E⊗e Jahn–Teller model with spin–orbit splitting and split frequencies: bounds on ⟨σz⟩

A doublet (σz = ±1, σ₊ = σ₋† = |↑⟩⟨↓|) couples to the two circular components a and b of an untruncated vibration. In units of a's quantum,
H = a†a + 1.25b†b + 0.1σz + 1.5(aσ₊ + a†σ₋) + 1.5(b†σ₊ + bσ₋).
Enclose ⟨σz⟩ in the lowest of the states that H connects to |0,0,↓⟩ (no quanta in a, none in b).

Bounds are rounded outwards (lower ones down, upper ones up), and pivots are rounded down. Widths come from the printed numbers.

aσ₊ annihilates |0,0,↓⟩, and b†σ₊ and a†σ₋ alternately generate |0,0,↓⟩, |0,1,↑⟩, |1,1,↓⟩, |1,2,↑⟩, |2,2,↓⟩, …. In this chain d(n) = ⟨n|H|n⟩ and β(n) = ⟨n−1|H|n⟩², counting sites from 0.
|j,j,↓⟩: d(2j) = j + 1.25j − 0.1 = 2.25j − 0.1, β(2j) = 2.25j.
|j,j+1,↑⟩: d(2j+1) = j + 1.25(j+1) + 0.1 = 2.25j + 1.35, β(2j+1) = 2.25(j+1).
Thus d = −0.1, 1.35, 2.15, 3.6, 4.4, 5.85, 6.65, 8.1, … and β = 0, 2.25, 2.25, 4.5, 4.5, 6.75, 6.75, 9, ….

The lowest state is a trial state for H + εσz, whose lowest level therefore obeys E(ε) ≤ E(0) + ε⟨σz⟩. So E(0) is needed from above, and E(±ε) from below. The state ψ = (200, −169, 106, −56, 25, −10, 3) has Σψ² = 83667 and Σdψ² = −4000 + 38557.35 + 24157.4 + 11289.6 + 2750 + 585 + 59.85 = 73399.2, and the links subtract 2(33800√2.25 + 17914√2.25 + 5936√4.5 + 1400√4.5 + 250√6.75 + 30√6.75) ≥ 187720.9, so ⟨H⟩ ≤ (73399.2 − 187720.9)/83667 ≤ −1.3663. Its own value of σz, (−40000 + 28561 − 11236 + 3136 − 625 + 100 − 9)/83667 ≈ −0.240, is no bound.

For ε = 0.05, d(2j) = 2.25j − 0.15 and d(2j+1) = 2.25j + 1.4. For any weight q > 0, a link can lower the energy by at most qψ(n)² + (β/q)ψ(n−1)², by a completed square. So H ≥ diag R, with R(n) = d(n) − q(n) − β(n+1)/q(n+1) and q(0) = 0. The weights q(2j) = 2j and q(2j+1) = 2(j+1) give
R(2j) = 2.25j − 0.15 − 2j − 1.125 = 0.25j − 1.275,
R(2j+1) = 2.25j + 1.4 − 2(j+1) − 1.125 = 0.25j − 1.725.
Beyond site 6, R(n) ≥ R(7) = −0.975 ≥ x = −1.3793, so there the pivots of H − x, eliminated inwards by p(n) = d(n) − x − β(n+1)/p(n+1), are at least q(n). From q(7) = 8, rounding down:
p(6): 7.9793 − 9/8 → 6.8543
p(5): 7.2793 − 6.75/6.8543 → 6.2945
p(4): 5.7293 − 6.75/6.2945 → 4.6569
p(3): 5.0293 − 4.5/4.6569 → 4.0629
p(2): 3.4793 − 4.5/4.0629 → 2.3717
p(1): 2.7793 − 2.25/2.3717 → 1.8306
p(0): 1.2293 − 2.25/1.8306 → 0.0001
All are positive, so E(0.05) ≥ −1.3793.

For ε = −0.05, d(2j) = 2.25j − 0.05 and d(2j+1) = 2.25j + 1.3. The same q gives R(2j) = 0.25j − 1.175 and R(2j+1) = 0.25j − 1.825. Beyond site 6, R(n) ≥ R(7) = −1.075 ≥ x = −1.3553, and from q(7) = 8:
p(6): 8.0553 − 9/8 → 6.9303
p(5): 7.1553 − 6.75/6.9303 → 6.1813
p(4): 5.8053 − 6.75/6.1813 → 4.7132
p(3): 4.9053 − 4.5/4.7132 → 3.9505
p(2): 3.5553 − 4.5/3.9505 → 2.4162
p(1): 2.6553 − 2.25/2.4162 → 1.724
p(0): 1.3053 − 2.25/1.724 → 0.0001
So E(−0.05) ≥ −1.3553.

Hence ⟨σz⟩ ≥ (−1.3793 + 1.3663)/0.05 = −0.26 and ⟨σz⟩ ≤ (−1.3663 + 1.3553)/0.05 = −0.22. With more digits in the energies:
last site kept | ε | lower | upper | width/range of σz
3 | ±0.1 | −0.60 | 0.37 | 0.49
3 | ±0.01 | −3.66 | 3.20 | 3.4
3 | ±0.001 | −34.5 | 34.1 | 34
6 | ±0.1 | −0.267 | −0.214 | 0.027
6 | ±0.01 | −0.261 | −0.219 | 0.021
6 | ±0.001 | −0.42 | −0.06 | 0.18
12 | ±0.1 | −0.265 | −0.215 | 0.025
12 | ±0.01 | −0.2427 | −0.2377 | 0.0025
12 | ±0.001 | −0.24044 | −0.23995 | 2.5e-4

The curvature −E″(0) ≈ 0.48 adds about 0.48|ε| to the width at small ε, while errors in the energies are divided by |ε|. From the row with last site 12 and ε = ±0.001, −0.24044 ≤ ⟨σz⟩ ≤ −0.23995.